Freezing one spin at a time: a lower bound for a 12-site piece of the triangular lattice in the attractive Hubbard model

The sites, with one orbital each, lie on a triangular grid:

   1   2       3
 4       5   6   7
   8   9      10
11  12

The 16 nearest-neighbour bonds are 1–2, 5–6–7, 8–9, 11–12, 1–4, 2–5, 3–6, 3–7, 4–8, 5–9, 6–10, 7–10, 8–11, 8–12 and 9–12. The Hamiltonian is H = −Σ tᵢⱼhᵢⱼ + U Σ nᵢ↑nᵢ↓, where hᵢⱼ = Σσ (c†ᵢσ cⱼσ + h.c.) hops along a bond. The hopping tᵢⱼ is −0.5 on 1–2, and −1 on the other bonds, with U = −2.

We bound E₀, the lowest energy of this finite lattice model with 10 electrons, from below using only 12×12 matrices.

Bounds are rounded outwards (lower ones down, upper ones up), unless marked “about”. Gaps and percentages come from the printed numbers.

The one-electron levels are −2.204, −1.722, −1.441, −1.271, −0.786, −0.522, 0, 0.032, 1.110, 1.299, 2.634 and 2.870, so 10 free electrons close a shell below a gap of 0.264. Minimizing the one-body part and the interaction separately gives about −24.85. From above, the best determinant found gives −19.612 and a Lanczos vector of spin 0 over 627,264 determinants gives E₀ ≤ −20.239, a correlation energy of 0.627.

Every multiplet has a state with five electrons of each spin. Write H = H↑ + H↓, where H↑ has the up spins' one-body terms and half of the interaction. The down electrons don't move in H↑ (a Falicov–Kimball model), so its minimum is found by freezing them on five sites, lowering those by 1, and filling the lowest five levels. H↓ has the same minimum. There are 792 patterns, in 582 symmetry classes, and all were bounded in interval arithmetic in 0.03 s. These are the lowest eight and the highest two. A bond is cut if just one of its ends holds a frozen electron.

frozen on | equivalent patterns | bonds cut | moving electrons there | energy ≥
{1, 6, 7, 8, 12} | 1 | 12 | 3.47 | −10.4976
{2, 6, 7, 8, 12} | 1 | 12 | 3.47 | −10.4953
{5, 6, 7, 8, 12} | 1 | 11 | 3.44 | −10.4484
{1, 5, 7, 8, 12} | 1 | 13 | 3.37 | −10.3786
{6, 7, 8, 11, 12} | 1 | 8 | 3.27 | −10.3759
{1, 6, 7, 8, 9} | 1 | 12 | 3.39 | −10.3704
{2, 6, 7, 8, 9} | 1 | 12 | 3.35 | −10.3562
{4, 6, 7, 8, 12} | 1 | 10 | 3.36 | −10.3485
{1, 2, 3, 4, 10} | 1 | 6 | 2.28 | −9.4305
{2, 3, 9, 10, 11} | 1 | 11 | 2.54 | −9.3925

With {1, 6, 7, 8, 12} frozen, the filled levels are −2.623, −2.364, −2 (twice) and −1.510, and the next is −0.895. Before rounding, the filled levels add up to the table's first energy, so E₀ ≥ 2×(−10.4976) = −20.9952. That closes 84% of the distance from −24.85 to the upper bound and leaves 121% of the correlation energy.

Nothing yet makes the frozen and the moving electrons share one density, as the two spins do at Sᶻ = 0 in any multiplet. Adding Σ wᵢ(nᵢ↑ − nᵢ↓) to H↑ and subtracting it from H↓ leaves H unchanged, and keeps the halves mirror images. A moving electron now pays wᵢ and a frozen one −wᵢ. The table gives mean densities per spin and site for the pattern above, each rounded on its own, and tuned values of w, with w₁ = 0.

equivalent sites | frozen | moving | trial state | w
1 | 1 | 0.71 | 0.31 | 0
2 | 0 | 0.12 | 0.36 | 0.1
3, 10 | 0 | 0.22 | 0.27 | 0.25
4 | 0 | 0.25 | 0.28 | 0.15
5 | 0 | 0.21 | 0.38 | 0.08
6 | 1 | 0.63 | 0.63 | −0.07
7 | 1 | 0.72 | 0.68 | −0.06
8 | 1 | 0.71 | 0.62 | −0.04
9 | 0 | 0.28 | 0.34 | 0.16
11 | 0 | 0.22 | 0.29 | 0.21
12 | 1 | 0.69 | 0.60 | −0.02

lowest patterns now | bonds cut | filled levels' sum ≥ | Σw over the pattern | energy ≥
{1, 3, 5, 8, 12} | 12 | −9.9597 | 0.27 | −10.2297
{3, 4, 5, 7, 11} | 10 | −9.5976 | 0.63 | −10.2276
{2, 4, 6, 7, 9} | 12 | −9.9474 | 0.28 | −10.2274
{2, 6, 7, 8, 12} | 12 | −10.3162 | −0.09 | −10.2262
{1, 3, 8, 11, 12} | 7 | −9.8261 | 0.4 | −10.2261
{2, 3, 7, 8, 12} | 10 | −9.9952 | 0.23 | −10.2252

So E₀ ≥ 2×(−10.2297) = −20.4594, and the gap shrinks by 71%, to 35% of the correlation energy. For other U and electron numbers N the same steps give:

U | N | a lowest pattern at w = 0 | bonds cut | E₀ ≥ | with tuned w | E₀ ≤ (determinant)
−4 | 10 | {1, 6, 7, 8, 12} | 12 | −28.447 | −27.721 | −26.022
0.5 | 10 | {1, 3, 4, 10, 11} | 8 | −14.079 | −13.858 | −13.748
2 | 10 | {2, 3, 5, 10, 11} | 9 | −12.420 | −11.771 | −10.635
4 | 10 | {1, 2, 3, 4, 9} | 7 | −11.188 | −10.309 | −7.971
8 | 10 | {1, 2, 3, 4, 5} | 5 | −10.324 | −9.085 | −6.407
16 | 10 | {1, 2, 3, 4, 5} | 5 | −9.776 | −8.493 | −5.787
−2 | 4 | {6, 8} | 8 | −9.729 | −9.401 | −9.017
−2 | 6 | {6, 8, 12} | 9 | −13.828 | −13.433 | −12.863
−2 | 8 | {6, 7, 8, 12} | 10 | −17.859 | −17.300 | −16.664
−2 | 12 | {1, 5, 6, 7, 8, 12} | 13 | −23.935 | −23.305 | −22.502
−2 | 14 | {1, 3, 6, 7, 8, 10, 12} | 8 | −25.914 | −25.721 | −24.676
−2 | 16 | {1, 2, 3, 6, 9, 10, 11, 12} | 10 | −27.757 | −27.441 | −26.809